Landau levels with both Rashba and Dresselhaus coupling

An electron in the continuum plane has H = ½π² + (σ_xπ_y − σ_yπ_x) + 0.8(σ_xπ_x − σ_yπ_y), with π = p + 0.25(−y, x) for a field B = 0.5, Pauli matrices σ and ħ = m = e = 1. With n the Landau index, the parity (−1)ⁿσ_z is conserved. Enclose E, the second Landau level of parity −1.

Bounds, including intermediate ones, are rounded outwards (lower ones down, upper ones up). Relative gaps and percentages come from the printed numbers.

The state (n, σ_z) has energy ½(n + ½). The Rashba term joins (n, ↑) to (n + 1, ↓), with the squared element 2·0.5·1²(n + 1) = (n + 1). The Dresselhaus term joins (n, ↓) to (n + 1, ↑), with 0.64(n + 1). The sector is a chain with energies aᵢ and bonds bᵢ from i to i + 1:
i | n, spin | aᵢ | bᵢ²
0 | 0, ↓ | 0.25 | 0.64
1 | 1, ↑ | 0.75 | 2
2 | 2, ↓ | 1.25 | 1.92
3 | 3, ↑ | 1.75 | 4
4 | 4, ↓ | 2.25 | 3.2
5 | 5, ↑ | 2.75 | 6
6 | 6, ↓ | 3.25 | 4.48
7 | 7, ↑ | 3.75 | 8
8 | 8, ↓ | 4.25 | 5.76
9 | 9, ↑ | 4.75 | 10
10 | 10, ↓ | 5.25 | 7.04
11 | 11, ↑ | 5.75 | 12
12 | 12, ↓ | 6.25 | 8.32
13 | 13, ↑ | 6.75 | 14

Cutting the chain gives upper bounds. For lower bounds, Cauchy–Schwarz trades each bond b of the tail for shifts −w and −b²/w of its two sites. If the tail then stays above ε, there are at most as many levels below ε as negative pivots dᵢ = aᵢ − ε − bᵢ²/dᵢ₊₁.

Keep 6 sites, with w alternating between 2.7 and 2.1 from b₅ on. Site 6 becomes 3.25 − 2.1 − 6/2.7 ≥ −1.08, and site 7 becomes 3.75 − 2.7 − 4.48/2.1 ≥ −1.09. Every two sites these rise by 0.26 and 0.39. At ε = −1.09:
  d₅ = 3.84 − 2.7 ≈ 1.14
  d₄ = 3.34 − 3.2/1.14 ≈ 0.532982
  d₃ = 2.84 − 4/0.532982 ≈ −4.6649
  d₂ = 2.34 + 1.92/4.6649 ≈ 2.75158
  d₁ = 1.84 − 2/2.75158 ≈ 1.1131
  d₀ = 1.34 − 0.64/1.1131 ≈ 0.77
With one negative pivot, E ≥ −1.09. The plain cut at ε = −0.41 has
  d₅ = 3.16
  d₄ = 2.66 − 3.2/3.16 ≈ 1.64734
  d₃ = 2.16 − 4/1.64734 ≈ −0.2682
  d₂ = 1.66 + 1.92/0.2682 ≈ 8.82
  d₁ = 1.16 − 2/8.82 ≈ 0.933
  d₀ = 0.66 − 0.64/0.933 ≈ −0.026
With two negative pivots, E ≤ −0.41.

Keep 12 sites, with w alternating between 2.2 and 1.6 from b₁₁ on. Site 12 becomes 6.25 − 1.6 − 12/2.2 ≥ −0.8046, and site 13 becomes 6.75 − 2.2 − 8.32/1.6 ≥ −0.6500. Every two sites these rise by 0.091 and 0.20. At ε = −0.8711:
  d₁₁ = 6.6211 − 2.2 ≈ 4.4211
  d₁₀ = 6.1211 − 7.04/4.4211 ≈ 4.5287361
  d₉ = 5.6211 − 10/4.5287361 ≈ 3.4129784
  d₈ = 5.1211 − 5.76/3.4129784 ≈ 3.43342451
  d₇ = 4.6211 − 8/3.43342451 ≈ 2.29106479
  d₆ = 4.1211 − 4.48/2.29106479 ≈ 2.16567734
  d₅ = 3.6211 − 6/2.16567734 ≈ 0.8506042
  d₄ = 3.1211 − 3.2/0.8506042 ≈ −0.640932
  d₃ = 2.6211 + 4/0.640932 ≈ 8.86201
  d₂ = 2.1211 − 1.92/8.86201 ≈ 1.904445
  d₁ = 1.6211 − 2/1.904445 ≈ 0.570925
  d₀ = 1.1211 − 0.64/0.570925 ≈ 0.00011
With one negative pivot, E ≥ −0.8711. The plain cut at ε = −0.8620 has
  d₁₁ = 6.612
  d₁₀ = 6.112 − 7.04/6.612 ≈ 5.047269208
  d₉ = 5.612 − 10/5.047269208 ≈ 3.630730607
  d₈ = 5.112 − 5.76/3.630730607 ≈ 3.525542445
  d₇ = 4.612 − 8/3.525542445 ≈ 2.34284564
  d₆ = 4.112 − 4.48/2.34284564 ≈ 2.1997955
  d₅ = 3.612 − 6/2.1997955 ≈ 0.884474
  d₄ = 3.112 − 3.2/0.884474 ≈ −0.50597
  d₃ = 2.612 + 4/0.50597 ≈ 10.5176
  d₂ = 2.112 − 1.92/10.5176 ≈ 1.929449
  d₁ = 1.612 − 2/1.929449 ≈ 0.575435
  d₀ = 1.112 − 0.64/0.575435 ≈ −0.00020
With two negative pivots, E ≤ −0.8620.

In exact arithmetic, with gaps relative to the cyclotron energy 0.5:
sites | first w | lower | upper | relative gap | seconds
2 | 2 | −1.5 | 1.4 | 5.8 | 0.02
3 | 1.7 | −1.5 | 0.6 | 4.2 | 0.02
4 | 2.3 | −1.4 | 0.2 | 3.2 | 0.03
5 | 1.9 | −1.3 | −0.2 | 2.2 | 0.03
6 | 2.7 | −1.09 | −0.41 | 1.4 | 0.03
8 | 2.4 | −0.89 | −0.70 | 0.38 | 0.03
10 | 2.3 | −0.876 | −0.824 | 0.10 | 0.03
12 | 2.2 | −0.8711 | −0.8620 | 0.018 | 0.04
15 | 1.5 | −0.87064 | −0.87037 | 5.4e-4 | 0.04
18 | 2.1 | −0.8706321 | −0.8706277 | 8.8e-6 | 0.04
22 | 2.1 | −0.8706319647 | −0.8706319589 | 1.2e-8 | 0.04

The eigenstate's weights on sites 0 to 11 are about 0.1028, 0.2018, 0.1111, 0.0027, 0.0266, 0.1173, 0.1498, 0.1276, 0.0864, 0.0425, 0.0205 and 0.0072, with the rest further along (uncertified). The unrounded weights of all sites give ⟨σ_z⟩ ≈ −5e-4. Second-order perturbation theory from site 1 gives 0.75 + 0.64/0.5 − 2/0.5 ≈ −1.970, which is below the best lower bound by 220% of 0.5.

The first three levels of each parity:
parity | level | lower | upper
+1 | 1 | −1.37240 | −1.37239
+1 | 2 | −0.88135 | −0.88134
+1 | 3 | −0.40089 | −0.40088
−1 | 1 | −1.37135 | −1.37134
−1 | 2 | −0.87064 | −0.87063
−1 | 3 | −0.36060 | −0.36059
The ground level has parity +1, and the first gap lies between 0.00104 and 0.00106.